Young-diagram inequalities for the SU(5) ladder with columnar dimerization

For each n ∈ ℤ, the sites aₙ, bₙ, cₙ and dₙ have five states (colours), P swaps two sites, and

H = Σₙ [4 [P(aₙ, cₙ) + P(bₙ, dₙ)] + 8 [P(cₙ, aₙ₊₁) + P(dₙ, bₙ₊₁)] + P(aₙ, bₙ) + P(cₙ, dₙ)].

Bound the ground-state energy per cell, e, in exact rationals.

Bounds are rounded outwards (lower ones down, upper ones up), but values after ≈ are rounded to the nearest. The gap and percentages come from the printed bounds.

Averaged over n, let x = ⟨P(aₙ, cₙ) + P(bₙ, dₙ)⟩/2, y = ⟨P(cₙ, aₙ₊₁) + P(dₙ, bₙ₊₁)⟩/2 and z = ⟨P(aₙ, bₙ) + P(cₙ, dₙ)⟩/2, so that e = 8x + 16y + 2z. A block here is two groups of sites, with one coupling inside each and one between them. The sum P(A) of all swaps in a group equals Σ(column − row) over the boxes of its Young diagram, which has at most five rows and is written by row lengths. The swaps across are P(A; B) = P(A ∪ B) − P(A) − P(B), and α⊗β → γ gives the diagrams of A, B and A ∪ B. A block's lowest level, averaged over its images under the lattice's symmetries, is a linear inequality on the means, and a linear program combines these.

Single bonds give x ≥ −1, y ≥ −1 and z ≥ −1, so e ≥ −8 − 16 − 2 = −26. Such blocks of three, four, five or six gain nothing in x, y and z alone.

Bring in the uncoupled p = ⟨P(aₙ, dₙ) + P(bₙ, cₙ)⟩/2 and q = ⟨P(aₙ, aₙ₊₁) + P(bₙ, bₙ₊₁) + P(cₙ, cₙ₊₁) + P(dₙ, dₙ₊₁)⟩/4, which must cancel in the end:
- 2P(a₁, a₂; c₁) − P(a₁, a₂) is least for [11]⊗[1] → [111], at 2(−3 + 1) − (−1) = −3, tied with [2]⊗[1] → [21], so 2x + 2y − q ≥ −3.
- 2P(b₁, c₁; a₁) − P(b₁, c₁) is least for [11]⊗[1] → [111], at 2(−3 + 1) − (−1) = −3, tied with [2]⊗[1] → [21], so 2x + 2z − p ≥ −3.
- P(a₁, c₁, b₂; b₁, d₁, a₂) is least for [111]⊗[21] → [21111], at −9 + 3 − 0 = −6, tied with [21]⊗[111] → [21111], so 2y + 3z + 2p + 2q ≥ −6.
Then e = (40/7)x + (4/7)(2x + 2y − q) + (4/7)(2x + 2z − p) + (100/7)y + (2/7)(2y + 3z + 2p + 2q) ≥ −40/7 − 12/7 − 12/7 − 100/7 − 12/7 = −176/7 ≈ −25.1429. An optimal point is x = −1, y = −1, z = −4/7, p = −1/7, q = −1.

Bring in the uncoupled r = ⟨P(cₙ, bₙ₊₁) + P(dₙ, aₙ₊₁)⟩/2, which must cancel in the end:
- 3P(a₁, d₁, a₂; c₁) − P(a₁, d₁, a₂) is least for [111]⊗[1] → [1111], at 3(−6 + 3) − (−3) = −6, tied with [21]⊗[1] → [211] and [3]⊗[1] → [31], so 3x + 3y + 3z − p − q − r ≥ −6.
- P(d₁, b₂, c₂, a₃; a₂, d₂) − P(a₂, d₂) is least for [1111]⊗[2] → [21111], at (−9 + 6 − 1) − 1 = −5, tied with [211]⊗[11] → [21111], [211]⊗[2] → [2211] and [22]⊗[2] → [222], so 2x + 2z − p + 2q + 2r ≥ −5.
- P(b₁, d₁, a₂, c₂; c₁, b₂) − P(c₁, b₂) is least for [1111]⊗[2] → [21111], at (−9 + 6 − 1) − 1 = −5, tied with [211]⊗[11] → [21111], [211]⊗[2] → [2211] and [22]⊗[2] → [222], so 2y + 2z + 2p + 2q − r ≥ −5.
Then e = (34/7)x + (2/7)(3x + 3y + 3z − p − q − r) + (6/7)(2x + 2y − q) + (2/7)(2x + 2z − p + 2q + 2r) + (90/7)y + (2/7)(2y + 2z + 2p + 2q − r) ≥ −34/7 − 12/7 − 18/7 − 10/7 − 90/7 − 10/7 = −174/7 ≈ −24.8571. An optimal point is x = −1, y = −1, z = −3/7, p = −1/7, q = −1, r = −1/7.

All two-group blocks of up to six among seven consecutive sites (ordered a₁, b₁, c₁, d₁, a₂, …), with 11 unknowns, give e ≥ −320/13 ≈ −24.6154 from 11 inequalities, a separate certificate that is not printed. The uncoupled p, q and r were picked with hindsight, by trying subsets of the means in this program's certificate.

From above, take products of antisymmetrized blocks. A swap is −1 inside one, and between blocks its mean is the chance of equal colours. Periods of 1, 2 and 3 cells were searched.
- Single sites, repeated every cell: give colour 1 to a₁, d₁ and colour 2 to b₁, c₁. Then x = 0, y = 0 and z = 0, so e ≤ 0.
- Pairs, repeated every two cells: antisymmetrize c₁a₂ in colours {1, 2}, d₁b₂ in colours {3, 4}, c₂a₃ in colours {3, 4} and d₂b₃ in colours {1, 2}. Then x = 0, y = −1 and z = 0, so e ≤ −16.
- Up to five sites, repeated every two cells: antisymmetrize c₁a₂c₂a₃ in colours {1, 2, 3, 4} and d₁b₂d₂b₃ in colours {1, 2, 3, 5}. Then x = (2×1/4 − 2×1)/4 = −3/8, y = −1 and z = 3/16, so e ≤ −149/8 = −18.625.

Numerically, weighted clusters of 7 sites certify e ≥ −24.091 (0.09 s for the best cluster tried), and a matrix-product state of bond dimension 32 certifies e ≤ −19.483 (9 s). The gap between the rational bounds −320/13 (from all two-group blocks) and −149/8 is 5.99, about 24% of the best upper bound's depth below the infinite-temperature energy of 5.2.

The matrix-product state has x = −0.565, y = −0.928, z = −0.058, p = 0.306, q = −0.269 and r = −0.007 (uncertified).